A wire network of four cells at flux 1/5 per square

1 2 2 ·
3 2 2 4

Equal digits mark the unit squares of one cell, and thin wires follow the cells' outlines. With f = 1/5 flux quanta per square, bound the lowest eigenvalue λ of (−i d/ds − a)², where a is the vector potential along a wire and junctions are Kirchhoff. In a superconductor, λ sets the Little–Parks shift of Tc.

Bounds are rounded outwards (lower ones down, upper ones up). Percentages come from the printed bounds.

From the picture's lower left corner, the junctions are at A(1, 2), B(0, 1), C(1, 1), D(3, 1), E(1, 0), F(3, 0). A ring of length P whose flux is δ from an integer costs at least (2πδ/P)². Share out each wire's kinetic energy among rings:

cells enclosed | wires | P | flux | level | share | share×level ≥
1 | AB AC BC | 4 | 1/5 | π²/100 | 1/3 | 0.0328
2 | AC AD CE DF EF | 8 | 4/5 | π²/400 | 1/3 | 0.0082
3 | BC BE CE | 4 | 1/5 | π²/100 | 1/3 | 0.0328
4 | DF DF′ | 4 | 1/5 | π²/100 | 1/3 | 0.0328
1, 2, 3, 4 | AB AD BE DF′ EF | 12 | 7/5 | π²/225 | 2/3 | 0.0292

No wire's shares may exceed 1 in all, and each wire collects share×level from every ring through it. The phase θ is for later.

wire | cells beside it | ℓ | θ = 2πf∫x dy | share used | cost per probability
AB | 1 | 2 | 0 | 1 | 0.0328 + 0.0292 = 0.0620
AC | 1, 2 | 1 | −2π/5 | 2/3 | 0.0328 + 0.0082 = 0.0410
AD | 2 | 3 | −6π/5 | 1 | 0.0082 + 0.0292 = 0.0374
BC | 1, 3 | 1 | 0 | 2/3 | 0.0328 + 0.0328 = 0.0656
BE | 3 | 2 | 0 | 1 | 0.0328 + 0.0292 = 0.0620
CE | 2, 3 | 1 | −2π/5 | 2/3 | 0.0082 + 0.0328 = 0.0410
DF | 2, 4 | 1 | −6π/5 | 2/3 | 0.0082 + 0.0328 = 0.0410
DF′ | 4 | 3 | −8π/5 | 1 | 0.0328 + 0.0292 = 0.0620
EF | 2 | 2 | 0 | 1 | 0.0082 + 0.0292 = 0.0374

The cheapest wire bounds the whole, so λ ≥ 0.0374, set by AD and EF. From above, London's trial state has constant modulus. If its phase winds (0, 1, 0, 0) times around the cells, its loop currents 2πj obey Kirchhoff's equations, with lengths as resistances and winding − flux as the source:

4j₁ − j₂ − j₃ = −1/5
−j₁ + 8j₂ − j₃ − j₄ = 1 − 4/5
−j₁ − j₂ + 4j₃ = −1/5
−j₂ + 4j₄ = −1/5

Thus j = (−28, 1, −28, −21)/425, and Σj×(right side) = 78/2125. Times 4π², over the total length 16, this gives λ ≤ 0.09057. The windings (0, 0, 0, 0) give the next-lowest value, 0.4273.

Solving on each wire gives an exact count. The levels below k² number Σ⌊kℓ/π⌋ plus the negative pivots of the Hermitian matrix with diagonal Σ cot kℓ and off-diagonals −Σexp(iθ)/sin kℓ.

Here every kℓ is below π, so only the pivots count.

k | pivots, A to F | count
0.2913 | 5.69, 5.79, 5.15, 4.49, 2.97, 0.0014 | 0
0.2914 | 5.69, 5.79, 5.15, 4.49, 2.97, −0.0012 | 1

The count gives 0.084855 ≤ λ ≤ 0.084914. The rings reach 44% of that upper bound, and London's exceeds it by 6.7%.

The three methods at this and other fields:

flux f | rings' bound, best shares | λ | London's bound | windings
1/20 | 0.0165 | 0.0265 to 0.0266 | 0.0268 | (0, 0, 0, 0)
1/10 | 0.0492 | 0.0982 to 0.0983 | 0.107 | (0, 0, 0, 0)
1/5 | 0.0379 | 0.084855 to 0.084914 | 0.0906 | (0, 1, 0, 0)
3/10 | 0.0986 | 0.202 to 0.203 | 0.283 | (0, 1, 0, 0)
2/5 | 0.0848 | 0.271 to 0.272 | 0.363 | (0, 2, 0, 0)
1/2 | 0.0986 | 0.253 to 0.254 | 0.407 | (0, 2, 1, 0)